Ground-space overlaps and the gap of a 4-state chain with a matrix-product ground state

On an infinite chain with the states |0⟩, |1⟩, |2⟩, |3⟩, Ω has amplitudes ⋯A(s₁)A(s₂)⋯, where
A(0) = [[1,−2], [1,1]]
A(1) = [[1,−2], [2,−3]]
A(2) = [[3,0], [2,0]]
A(3) = [[2,−1], [0,2]]
In H = Σhᵢ, each h projects 2 adjacent sites on the kernel of their density matrix in Ω. Bound the bulk gap Δ.

All bounds are rounded outwards (lower ones down, upper ones up). Percentages come from the printed bounds.

The entries of A(s₁)A(s₂) give the 2-site states that occur in Ω:
(1,1): −|00⟩ − 3|01⟩ − |02⟩ + 2|03⟩ − |10⟩ − 3|11⟩ − |12⟩ + 2|13⟩ + 3|20⟩ + 3|21⟩ + 9|22⟩ + 6|23⟩ + |30⟩ + 4|32⟩ + 4|33⟩
(1,2): −4|00⟩ + 4|01⟩ − 5|03⟩ − 4|10⟩ + 4|11⟩ − 5|13⟩ − 6|20⟩ − 6|21⟩ − 3|23⟩ − 5|30⟩ − |31⟩ − 4|33⟩
(2,1): 2|00⟩ + 3|01⟩ + 5|02⟩ + 2|03⟩ − |10⟩ − 4|11⟩ + 4|13⟩ + 2|20⟩ + 2|21⟩ + 6|22⟩ + 4|23⟩ + 2|30⟩ + 4|31⟩ + 4|32⟩
(2,2): −|00⟩ − 5|01⟩ + |03⟩ − 7|10⟩ + 5|11⟩ − 8|13⟩ − 4|20⟩ − 4|21⟩ − 2|23⟩ + 2|30⟩ − 6|31⟩ + 4|33⟩
They span 4 of 16 dimensions. Products of length 1 span all 2×2 matrices and 2 sites have exactly 4 zero-energy states. So on any longer stretch those differ only by their end indices, and Ω is the infinite chain's only one.

Lower bounds. Let εₘ be the least nonzero level of m consecutive terms with open ends. Terms more than 1 apart commute, so their products are ≥ 0, and ‖h‖ ≤ 1. Squaring the block and adding its translates, as Knabe did, then gives Δ ≥ (mεₘ − 1)/(m − 1), which no length below makes positive. Gosset and Mozgunov's weights j(m + 1 − j) on the terms give (25/21)(ε₄ − 1/5) at m = 4. A semidefinite program also finds a γ for which H² − γH splits into positive m-term pieces and positive distant products, so Δ ≥ γ.
m | largest matrix | εₘ ≥ | Gosset–Mozgunov | unknowns in the program | γ | seconds
2 | 64 | 0.3061 | none | 78 | fails (≈ −0.051) | 0.03
3 | 256 | 0.2437 | none | 1830 | 0.164 | 4
4 | 1024 | 0.2210 | 1/40 | – | not run | 1

The transfer map E(X) = ΣA(s)XA(s)ᵀ is [[15,−6,−6,9], [9,2,−6,2], [9,−6,2,2], [9,−5,−5,14]] on X₁₁,X₁₂,X₂₁,X₂₂. From (x − 8)(x − 18)(x² − 7x + 15) = 0 its top eigenvalue is λ = 18, with left eigenvector L = [[36,−23], [−23,58]] and right R = [[2,1], [1,2]]. The next in modulus is 8, so the correlation length is 1.23.

Inner products of n-site ground states are entries of Eⁿ:
E²: [[198,−111,−111,237], [117,−24,−88,101], [117,−88,−24,101], [171,−104,−104,257]]
E³: [[3105,−1929,−1929,4656], [1656,−727,−1239,2243], [1656,−1239,−727,2243], [3006,−1895,−1895,4721]]
E⁴: [[53757,−34194,−34194,85413], [27333,−15171,−19267,42374], [27333,−19267,−15171,42374], [53469,−34061,−34061,85568]]
They fix δ = ‖G_XY G_YZ − G_XYZ‖, where G projects on the zero-energy states of adjacent stretches X, Y, Z. Following Fannes, Nachtergaele and Werner, cover the chain by blocks XY of m terms, s = |X| = |Z| sites apart. Each is at least εₘ(1 − G), and those projectors add up to an operator with gap at least 1 − 2δ. Averaging over the s placements gives Δ ≥ (s/m)εₘ(1 − 2δ):
2+1+2 sites: δ ≤ 0.613, no bound
2+2+2 sites: δ ≤ 0.248, Δ ≥ (2/3)·0.2437·0.504 ≥ 0.0818
3+2+3 sites: δ ≤ 0.231, Δ ≥ (3/4)·0.2210·0.538 ≥ 0.0891
Nachtergaele's martingale method instead sorts an excitation by the leftmost site Z at which it leaves the ground space. If YZ has n sites and m terms, X is infinite and δ√n < 1, then Δ ≥ εₘ(1 − δ√n)²/m:
∞+2+1 sites: δ ≤ 0.244, δ√3 ≤ 0.423, Δ ≥ 0.3061·0.577²/2 ≥ 0.0509
∞+3+1 sites: δ ≤ 0.0932, δ√4 ≤ 0.187, Δ ≥ 0.2437·0.813²/3 ≥ 0.0536
∞+4+1 sites: δ ≤ 0.0383, δ√5 ≤ 0.086, Δ ≥ 0.2210·0.914²/4 ≥ 0.0461

One site has density matrix [[702,−96,141,525], [−96,614,47,−356], [141,47,560,280], [525,−356,280,680]]/2556. A single mode Σₓe^(ikx)(Oₓ − ⟨O⟩)Ω is orthogonal to Ω, so Δ is at most its energy f/S, where f and S are the Fourier sums over all x of ⟨O₀†HOₓ⟩ and of the connected Cₓ = ⟨O₀†Oₓ⟩. Cₓ and S come from unrounded values. The 9 best distinct bounds from the |s⟩⟨t|, with k the best multiple of π/2 or π/3 for each O:
O | ⟨O⟩ | C₀, C₁, C₂ | f | k | S | Δ ≤
|0⟩⟨1| | −8/213 | 0.239, 0.0480, 0.0173 | 0.2939 − 0.02946 cos k | 0 | 0.3931 | 0.673
|0⟩⟨2| | 47/852 | 0.216, −0.00304, 0.000862 | 0.2784 − 0.04732 cos k | 0 | 0.2159 | 1.08
|0⟩⟨3| | 175/852 | 0.224, 0.0275, 0.0111 | 0.2937 − 0.002585 cos k | 0 | 0.3182 | 0.915
|1⟩⟨0| | −8/213 | 0.273, 0.0480, 0.0173 | 0.3882 + 0.0003525 cos k | 0 | 0.4275 | 0.909
|1⟩⟨1| | 0.240 | 0.183, −0.0174, 0.0118 | 0.23437 − 0.051622 cos k | 0 | 0.18612 | 0.982
|1⟩⟨3| | −89/639 | 0.247, 0.0496, 0.0215 | 0.328866 + 0.0254597 cos k | 0 | 0.414421 | 0.855
|2⟩⟨2| | 140/639 | 0.171, 0.0615, 0.0189 | 0.164 + 0.0229 cos k | 0 | 0.343 | 0.545
|3⟩⟨0| | 175/852 | 0.232, 0.0275, 0.0111 | 0.3633 + 0.01289 cos k | 0 | 0.3268 | 1.16
|3⟩⟨1| | −89/639 | 0.221, 0.0496, 0.0215 | 0.3011 + 0.007948 cos k | 0 | 0.3886 | 0.796
Optimizing a plane wave of one tensor that replaces the A's on 1, 2, 3, 4 sites (12, 48, 192, 768 parameters, 3 s) gives Δ ≤ 0.203, 0.189, 0.188, 0.187 at k = 0.

So 0.164 ≤ Δ ≤ 0.187, a width of 12% of the upper bound. Overlapping blocks reach 48% of the upper bound, and the martingale method 29%.